Bounds on the addition energy of a 10-dot piece of the triangular lattice in the extended Hubbard model

The dots, with one orbital each, lie on a triangular grid:

   1           2
 3   4   5   6   7
       8   9
        10

The 15 nearest-neighbour bonds are 3–4–5–6–7, 8–9–10, 1–3, 1–4, 2–6, 2–7, 4–8, 5–8, 5–9, 6–9 and 8–10. The Hamiltonian is H = −t Σ hᵢⱼ + U Σ nᵢ↑nᵢ↓ + Σ Vᵢⱼnᵢnⱼ, where hᵢⱼ = Σσ (c†ᵢσ cⱼσ + h.c.) hops along a bond. Here t = −1 and U = 8, so energies are in units of |t|. The last sum has each pair of dots once. At r spacings apart, Vᵢⱼ is 2/r rounded to 0.01.

E(N) is the lowest energy of this finite lattice model with N electrons and any spin. We bound Δ = E(9) + E(7) − 2E(8).

Bounds are rounded outwards (lower ones down, upper ones up). Differences and percentages come from the printed numbers.

The one-electron levels are −1.861, −1.822, −1.496, −1 (twice), −0.254, 0.262, 1.636, 2.115 and 3.420, so eight free electrons leave an open shell, with two in the two orbitals at −1. The interaction alone is least for occupations such as 1110101101, 1111011101 and 1111011111, with 7, 8 and 9 electrons.

energy | N = 7 | N = 8 | N = 9 | second difference
free electrons | −11.358 | −12.358 | −13.358 | 0.000
least interaction energy | 22.25 | 31.81 | 42.63 | 1.26
best determinant found (upper bounds) | 17.196 | 26.527 | 38.013 | 2.155
Lanczos vector (upper bounds) | 16.828 | 25.914 | 36.964 | 1.964

The Lanczos vectors have spins 1/2, 1 and 1/2. To prove Δ > 0, lower bounds on E(7) and E(9) must add up to more than 2×(25.914) = 51.828. For each N we minimize ⟨H⟩ over moments for which ⟨A†B⟩ is a positive semidefinite matrix and ⟨A†(Σnᵢ − N)⟩ = 0, averaging over the symmetry (1↔2, 3↔7, 4↔6, 8↔9), and verify the dual solution in interval arithmetic. For N = 7 and 9 every multiplet has a member with total Sᶻ = ½, so that is fixed too. Rung 0 draws A and B from 1, cᵢσ, nᵢ, nᵢ↑nᵢ↓, cᵢ↑cᵢ↓ and the spins Sᵢ, and each later rung adds a family, all together with adjoints, spin-rotated images and i ↔ j.

rung | added | most moments | seconds | E(7) ≥ | E(8) ≥ | E(9) ≥ | Δ ≥ | Δ ≤
0 | – | 331 | 0.3 | 13.145 | 20.562 | 29.871 | −8.812 | 12.668
1 | nᵢ↓cᵢ↑ on the 10 dots | 473 | 0.4 | 14.374 | 23.249 | 34.527 | −2.927 | 7.294
2 | c†ᵢσ cⱼσ′ and cᵢσ cⱼσ′ on the 15 bonds | 1771 | 9.5 | 15.831 | 24.706 | 35.862 | −0.135 | 4.380
3 | Sᶻᵢcⱼ↑ + S⁻ᵢcⱼ↓ on the 15 bonds | 2543 | 16 | 16.137 | 25.128 | 36.291 | 0.600 | 3.536
4 | nᵢcⱼ↑ on the 15 bonds | 3875 | 44 | 16.323 | 25.274 | 36.411 | 0.906 | 3.244

Rung 3 is the first to prove Δ > 0. By the last, eight electrons are favoured over both 7 and 9 for every chemical potential between 25.914 − 16.323 = 9.591 and 36.411 − 25.914 = 10.497. The last brackets on the three energies are 0.505, 0.640 and 0.553 wide, which makes that on Δ 2.338 wide, or 119% of the trial states' |Δ|.

Rung 3 gives these bounds when it is told less about the sector.

rung 3 with | E(7) ≥ | E(8) ≥ | E(9) ≥ | Δ ≥ | Δ ≤
no condition on Sᶻ | 16.122 | 25.128 | 36.243 | 0.537 | 3.536
only ⟨Σnᵢ⟩ = N | 16.121 | 25.128 | 36.242 | 0.535 | 3.536

These are some of the last rung's uncertified moments, with the symmetry-averaged trial states' in brackets.

moment | N = 7 | N = 8 | N = 9
⟨n₁⟩ | 0.848 (0.853) | 0.962 (0.998) | 1.014 (1.028)
⟨n₃⟩ | 0.860 (0.864) | 0.971 (1.006) | 1.027 (1.041)
⟨n₄⟩ | 0.513 (0.523) | 0.642 (0.536) | 0.805 (0.804)
⟨n₅⟩ | 0.583 (0.629) | 0.604 (0.618) | 0.683 (0.613)
⟨n₈⟩ | 0.573 (0.538) | 0.662 (0.659) | 0.801 (0.810)
⟨n₁₀⟩ | 0.830 (0.815) | 0.925 (0.984) | 1.024 (1.021)
Σ⟨nᵢ↑nᵢ↓⟩ | 0.102 (0.094) | 0.245 (0.298) | 0.477 (0.528)

Around other electron numbers, rung 3 gives:

N | E(N) ≥ | E(N) ≤ | Δ ≥ | trial Δ | Δ ≤
4 | 0.496 | 0.700 | – | – | –
5 | 3.861 | 3.942 | 1.623 | 2.274 | 2.436
6 | 9.011 | 9.458 | 1.082 | 1.854 | 2.748
7 | 16.137 | 16.828 | 0.483 | 1.716 | 3.098
8 | 25.128 | 25.914 | 0.600 | 1.964 | 3.536
9 | 36.291 | 36.964 | 1.066 | 2.406 | 3.752
10 | 49.866 | 50.420 | 1.304 | 2.779 | 3.887
11 | 65.853 | 66.655 | −0.004 | 1.131 | 2.735
12 | 83.440 | 84.021 | – | – | –